# Completing a square for each off-diagonal term: the π electrons of acetyl fluoride

Acetyl fluoride (C₂H₃FO, SMILES CC(=O)F, with its heavy atoms numbered from the left). Bond lengths in Å: C2–O 1.18. We keep 4 electrons in 3 atom-centred combinations of RHF/cc-pVDZ orbitals, and freeze the other 28. They are 1 = p(C2), 2 = p(O), 3 = p(F).

H = Σ h_pq E_pq + ½ Σ (pq|rs) (E_pq E_rs − δ_qr E_ps), where E_pq = a†_p↑ a_q↑ + a†_p↓ a_q↓. It is defined by these rounded integrals, in units of 10 millihartree, with h_pq = h_qp and (pq|rs) = (qp|rs) = (rs|pq). Any others are zero.
h11 = −146, h22 = −159, h33 = −206, h12 = −18, h13 = −10, h23 = 1
(11|11) = 65, (11|22) = 39, (11|33) = 35, (22|22) = 82, (22|33) = 24, (33|33) = 91
(12|12) = 1
(11|13) = −1, (22|12) = −1, (22|13) = −1, (33|12) = −1, (33|13) = −1, (33|23) = 1

Proved bounds are rounded outwards, the gaps between them come from the printed numbers, and a number after “at most” is rounded up. Means, estimates and other approximate numbers below are rounded one at a time, so a list of them can miss its exact total in the last digit, and one that shows as zero may just be small. The bounds and gains that are used to compare choices come from unrounded coefficients, so a proof with rounded ones can differ from them. Choices that are combined are tuned again together, so their gains do not simply add.

The aim is to bound the lowest energy E with two up and two down electrons from below, by using the Cauchy–Schwarz inequality to trade every term that moves electrons for terms that only count them.

## A trial state

H is small enough to diagonalize numerically, so we use the ground state and its energy to choose a short trial state, allowing up to nine configurations and 30 determinants in all. For an upper bound, mix these configurations, where |↑↓2⟩ means a†_1↑ a†_2↓ a†_3↑ a†_3↓ acting on the vacuum, and so on:
φ1 = |↑↓2⟩ − |↓↑2⟩
φ2 = |022⟩
φ3 = |202⟩
φ4 = |↑2↓⟩ − |↓2↑⟩
φ5 = |2↑↓⟩ − |2↓↑⟩
φ6 = |220⟩
The determinant |↑↓2⟩ has the energy −146 − 159 − 2·206 + 91 + 39 + 2·35 + 2·24 = −469. By the Slater–Condon rules, the lower triangle of ⟨φi|H + 469|φj⟩ is
φ1: 2
φ2: −42, 8
φ3: −40, 1, 61
φ4: −4, −26, 0, 82
φ5: 26, 0, 4, 40, 96
φ6: 0, 0, 0, −26, 2, 160
Take ψ = 44 φ1 + 50 φ2 + 18 φ3 + 13 φ4 − 10 φ5 + 2 φ6. Then ⟨ψ|H + 469|ψ⟩ = −253154 and ⟨ψ|ψ⟩ = 7238, so E ≤ −469 − 253154/7238 ≤ −503.97.

## The terms to pay for

Write a1 = a_1↑ and b1 = a_1↓, x1 = a1†a1 and y1 = b1†b1 for their occupations, x1′ = 1 − x1, and so on. Let D be the part of H that is diagonal in these occupations. The ground state can be taken even or odd under reversing all spins. Then a term and its mirror image have the same mean, so we add their coefficients, and we average over each determinant and its mirror image. Measured from −469, D has the values
|↑↓2⟩ 0, |022⟩ 8, |↑2↓⟩ 41, |2↑↓⟩ 48, |202⟩ 61, |220⟩ 160

The amplitude of a single hop can depend on the other occupations. Wherever the hop can act, we can rewrite it by using x + x′ = 1 and the fixed numbers of electrons: the x′ add up to 1 and the y′ add up to 1. We choose the form whose pieces will be cheapest, which usually means factors that are rarely 1 in ψ:
a2†a1: −36 − 2 y2 − 2 x3 − 2 y3 becomes −42 y1′ − 40 y2′ − 40 y3′
a3†a1: −20 − 2 y1 − 2 x2 − 2 y2 − 2 y3 becomes −26 y1′ − 26 y2′ − 26 y3′
a3†a2: 2 + 2 y3 becomes 4 y1′ + 4 y2′ + 2 y3′

The rest of H is then Σ t (X + X†), with these terms.

| term | X | t | 2t ⟨X⟩ in ψ |
| --- | --- | --- | --- |
| 1 | a1†b2†b1a2 | 1 | 0.53 |
| 2 | a2†b2†b1a1 | 1 | 0.25 |
| 3 | y1′a2†a1 | −42 | −25.53 |
| 4 | y2′a2†a1 | −40 | −8.75 |
| 5 | y3′a2†a1 | −40 | −1.44 |
| 6 | y1′a3†a1 | −26 | −4.67 |
| 7 | y2′a3†a1 | −26 | −3.16 |
| 8 | y3′a3†a1 | −26 | −0.19 |
| 9 | y1′a3†a2 | 4 | −0.63 |
| 10 | y2′a3†a2 | 4 | −0.20 |
| 11 | y3′a3†a2 | 2 | −0.01 |

## Choosing how to factor each term

If X = ±A†B, and α and β are positive with αβ ≥ t², then
α A†A + β B†B + t (X + X†) = (αA ± tB)†(αA ± tB)/α + (β − t²/α) B†B ≥ 0.
So the term can be traded for −α A†A − β B†B, which is diagonal. In a state where these two have the means p and q, the best ratio is α/β = q/p, and the trade costs 2|t| √(pq). We want the factoring with the smallest pq, among those with at most two fermion operators in each factor. To estimate p and q, use ψ, adding 0.001 to the probability of every determinant, without normalizing again, so that none is free.

Term 3, y1′a2†a1:
(b1†a2)†(b1†a1): ⟨x2y1′⟩ ≈ 0.37075 and ⟨x1y1′⟩ ≈ 0.29283, which costs about 27.68
−(a1†b1†)†(a2†b1†): ⟨x1′y1′⟩ ≈ 0.3464 and ⟨x2′y1′⟩ ≈ 0.2685, which costs about 25.62
(y1′)†(a2†a1): ⟨y1′⟩ ≈ 0.639225 and ⟨x1x2′⟩ ≈ 0.329057, which costs about 38.52
(a1†a2)†(y1′): ⟨x1′x2⟩ ≈ 0.6392 and ⟨y1′⟩ ≈ 0.6392, which costs about 53.69
Take −(a1†b1†)†(a2†b1†).

Term 4, y2′a2†a1:
(b2†a2)†(b2†a1): ⟨x2y2′⟩ ≈ 0.2833 and ⟨x1y2′⟩ ≈ 0.0606, which costs about 10.48
−(a1†b2†)†(a2†b2†): ⟨x1′y2′⟩ ≈ 0.2685 and ⟨x2′y2′⟩ ≈ 0.0458, which costs about 8.87
(y2′)†(a2†a1): ⟨y2′⟩ ≈ 0.329 and ⟨x1x2′⟩ ≈ 0.329, which costs about 26.32
(a1†a2)†(y2′): ⟨x1′x2⟩ ≈ 0.6392 and ⟨y2′⟩ ≈ 0.3291, which costs about 36.69
Take −(a1†b2†)†(a2†b2†).

Term 5, y3′a2†a1:
(b3†a2)†(b3†a1): ⟨x2y3′⟩ ≈ 0.0259 and ⟨x1y3′⟩ ≈ 0.0164, which costs about 1.65
−(a1†b3†)†(a2†b3†): ⟨x1′y3′⟩ ≈ 0.024 and ⟨x2′y3′⟩ ≈ 0.015, which costs about 1.52
(y3′)†(a2†a1): ⟨y3′⟩ ≈ 0.0407 and ⟨x1x2′⟩ ≈ 0.3291, which costs about 9.26
(a1†a2)†(y3′): ⟨x1′x2⟩ ≈ 0.63923 and ⟨y3′⟩ ≈ 0.04072, which costs about 12.91
Take −(a1†b3†)†(a2†b3†).

Term 7, y2′a3†a1:
(b2†a3)†(b2†a1): ⟨x3y2′⟩ ≈ 0.31424 and ⟨x1y2′⟩ ≈ 0.06058, which costs about 7.17
−(a1†b2†)†(a3†b2†): ⟨x1′y2′⟩ ≈ 0.2685 and ⟨x3′y2′⟩ ≈ 0.0148, which costs about 3.28
(y2′)†(a3†a1): ⟨y2′⟩ ≈ 0.3291 and ⟨x1x3′⟩ ≈ 0.0407, which costs about 6.02
(a1†a3)†(y2′): ⟨x1′x3⟩ ≈ 0.6392 and ⟨y2′⟩ ≈ 0.3291, which costs about 23.85
Take −(a1†b2†)†(a3†b2†).

Term 8, y3′a3†a1:
(b3†a3)†(b3†a1): ⟨x3y3′⟩ ≈ 0.0392 and ⟨x1y3′⟩ ≈ 0.0164, which costs about 1.32
−(a1†b3†)†(a3†b3†): ⟨x1′y3′⟩ ≈ 0.0243 and ⟨x3′y3′⟩ ≈ 0.0016, which costs about 0.32
(y3′)†(a3†a1): ⟨y3′⟩ ≈ 0.0407 and ⟨x1x3′⟩ ≈ 0.0407, which costs about 2.12
(a1†a3)†(y3′): ⟨x1′x3⟩ ≈ 0.6392 and ⟨y3′⟩ ≈ 0.0407, which costs about 8.39
Take −(a1†b3†)†(a3†b3†).

## Balancing the squares

Factor the other terms by the same rule. The bound will be the lowest value of what is left of D, so no determinant may be lowered too far. Each proof is tuned with a small margin for rounding and a slight preference for small α and β, which can lower its bound a little. With the ratios that suit ψ, |202⟩ would be left at about −40.9. Shifting the ratios numerically, to make the lowest value as high as possible, gives these.

| term | t | X | α A†A | β B†B | slack in ψ |
| --- | --- | --- | --- | --- | --- |
| 1 | 1 | (a2†b1†)†(a1†b2†) | x2′y1′ | x1′y2′ | 1.07 |
| 2 | 1 | (a1†b1†)†(a2†b2†) | 0.4 x1′y1′ | 2.5 x2′y2′ | 0.50 |
| 3 | −42 | −(a1†b1†)†(a2†b1†) | 37.7 x1′y1′ | 46.8 x2′y1′ | 0.01 |
| 4 | −40 | −(a1†b2†)†(a2†b2†) | 17.28 x1′y2′ | 92.6 x2′y2′ | 0.01 |
| 5 | −40 | −(a1†b3†)†(a2†b3†) | 33.13 x1′y3′ | 48.3 x2′y3′ | 0.00 |
| 6 | −26 | −(a1†b1†)†(a3†b1†) | 6.57 x1′y1′ | 103 x3′y1′ | 0.00 |
| 7 | −26 | −(a1†b2†)†(a3†b2†) | 6.04 x1′y2′ | 112 x3′y2′ | 0.00 |
| 8 | −26 | −(a1†b3†)†(a3†b3†) | 3.68 x1′y3′ | 184 x3′y3′ | 0.00 |
| 9 | 4 | −(a2†b1†)†(a3†b1†) | 1.12 x2′y1′ | 14.3 x3′y1′ | 0.00 |
| 10 | 4 | −(a2†b2†)†(a3†b2†) | 2.14 x2′y2′ | 7.48 x3′y2′ | 0.00 |
| 11 | 2 | −(a2†b3†)†(a3†b3†) | 0.37 x2′y3′ | 11 x3′y3′ | 0.00 |

What is left of D is
|↑↓2⟩ −36.62, |022⟩ −36.67, |↑2↓⟩ −36.055, |2↑↓⟩ −36.075, |202⟩ −36.24, |220⟩ −35
Its lowest value gives E ≥ −469 − 36.67 = −505.67. That is at most 1.70 below the upper bound. The slacks in the table account for 1.59, and determinants that are left above the lowest for 0.09. Rounding accounts for the remaining 0.02.

## Looking for better squares

No ratios can do much better with these squares, because they can't rule out a mixture of determinants with about these probabilities, each including its mirror image, in which the terms lower the energy by as much as the squares allow:
|↑↓2⟩ 0.542, |022⟩ 0.337, |↑2↓⟩ 0.042, |2↑↓⟩ 0.029, |202⟩ 0.050, |220⟩ 0.00042
These are rounded, and any under 0.000001 are left out, so they may not add up to exactly 1.

A new square can help only if it rules that mixture out.
- Another factoring can help only if its pq is smaller for the mixture.
- Putting 1 = a†a + aa† between A† and B, for any spin orbital, gives factors with one more fermion operator, which lower fewer determinants.
- A square of two products lets its term lower the energy, whatever its sign in ψ. If the term doesn't really lower the energy, add a third product that cancels the other two on ψ. Its cross terms change other terms' coefficients.

For each term, we scan all the other factorings, and all the ways to insert 1 just once in its present factoring, to find which cost least for the mixture. We also scan the terms' factors for a third product that cancels well. The candidates are the most promising few of each kind, judged by their costs and by the terms' signs in ψ.

With the best unrounded ratios, the squares so far give about −505.57. Here are the candidates that the scan picks, with costs from the unrounded probabilities, and each with the rise from that when all the ratios are balanced again (computed, not proved).
1. Factor some of term 1 as −(b1†a1)†(b2†a2). Its cost for the mixture goes from 0.54 to 0.58. Rise: 0.00.
2. Square a1†b1† + a2†b1† + 0.14 a1†b2† for term 3. That term's full cost for the mixture is 25.37, and it contributes −25.53 in ψ. Rise: 1.07.
3. Square a1†b2† + a2†b2† + 0.52 a1†b1† for term 4. That term's full cost for the mixture is 9.34, and it contributes −8.75 in ψ. Rise: 0.51.
4. Factor some of term 5 as (b3†a2)†(b3†a1). Its cost for the mixture goes from 1.39 to 1.42. Rise: 0.00.
5. Square a1†b1† + a3†b1† + 0.84 a2†b1† for term 6. That term's full cost for the mixture is 4.37, and it contributes −4.67 in ψ. Rise: 0.00.
We add them in turn, largest rise first, and keep up to four that each gain more than 0.03 plus 6% of the gap to the upper bound, both alone and on top of those already kept. If together they close less than 15% of that gap, we keep none.
Take candidates 2 and 3, for a bound of about −503.98.

We scan again, and try five candidates, but none raises the bound by as much as 0.01 (computed, not proved).

## The improved proof

With |A|² = A†A, subtract
20.2|a1†b1† + a2†b1† + 0.14 a1†b2†|², which takes 20.2 x1′y1′ + 20.2 x2′y1′ + 0.39592 x1′y2′ from D
22.8|a1†b2† + a2†b2† + 0.52 a1†b1†|², which takes 22.8 x1′y2′ + 22.8 x2′y2′ + 6.16512 x1′y1′ from D
That leaves t = −1.828 for term 1, t = −10.856 for term 2, t = −7.116 for term 3 and t = −17.2 for term 4.

| term | t | X | α A†A | β B†B | slack in ψ |
| --- | --- | --- | --- | --- | --- |
| 1 | −1.828 | (a2†b1†)†(a1†b2†) | 1.828 x2′y1′ | 1.83 x1′y2′ | 0.00 |
| 2 | −10.856 | (a1†b1†)†(a2†b2†) | 3.93 x1′y1′ | 30 x2′y2′ | 0.00 |
| 3 | −7.116 | −(a1†b1†)†(a2†b1†) | 6.11 x1′y1′ | 8.3 x2′y1′ | 0.00 |
| 4 | −17.2 | −(a1†b2†)†(a2†b2†) | 7.27 x1′y2′ | 40.7 x2′y2′ | 0.00 |
| 5 | −40 | −(a1†b3†)†(a2†b3†) | 32.26 x1′y3′ | 49.6 x2′y3′ | 0.00 |
| 6 | −26 | −(a1†b1†)†(a3†b1†) | 6.63 x1′y1′ | 102 x3′y1′ | 0.00 |
| 7 | −26 | −(a1†b2†)†(a3†b2†) | 6.26 x1′y2′ | 108 x3′y2′ | 0.01 |
| 8 | −26 | −(a1†b3†)†(a3†b3†) | 3.7 x1′y3′ | 183 x3′y3′ | 0.00 |
| 9 | 4 | −(a2†b1†)†(a3†b1†) | 1.2 x2′y1′ | 13.4 x3′y1′ | 0.00 |
| 10 | 4 | −(a2†b2†)†(a3†b2†) | 2.27 x2′y2′ | 7.06 x3′y2′ | 0.00 |
| 11 | 2 | −(a2†b3†)†(a3†b3†) | 0.37 x2′y3′ | 11 x3′y3′ | 0.00 |

What is left of D is
|↑↓2⟩ −35.04196, |022⟩ −35.03512, |↑2↓⟩ −34.68, |2↑↓⟩ −34.515, |202⟩ −34.77, |220⟩ −34
Its lowest value gives E ≥ −469 − 35.04196 = −504.04196. That is at most 0.08 below the upper bound. The slacks in the table account for 0.01, the squares of three products for 0.00, and determinants that are left above the lowest for 0.05. Rounding accounts for the remaining 0.02.

## Result

So, rounding outwards, −504.05 ≤ E ≤ −503.97 is proved for this Hamiltonian. The window is 0.08 wide (about 0.80 millihartree), against the 34.97 by which the upper bound lies below the lowest determinant. Diagonalizing in floating point gives E ≈ −503.98, which isn't part of the proof.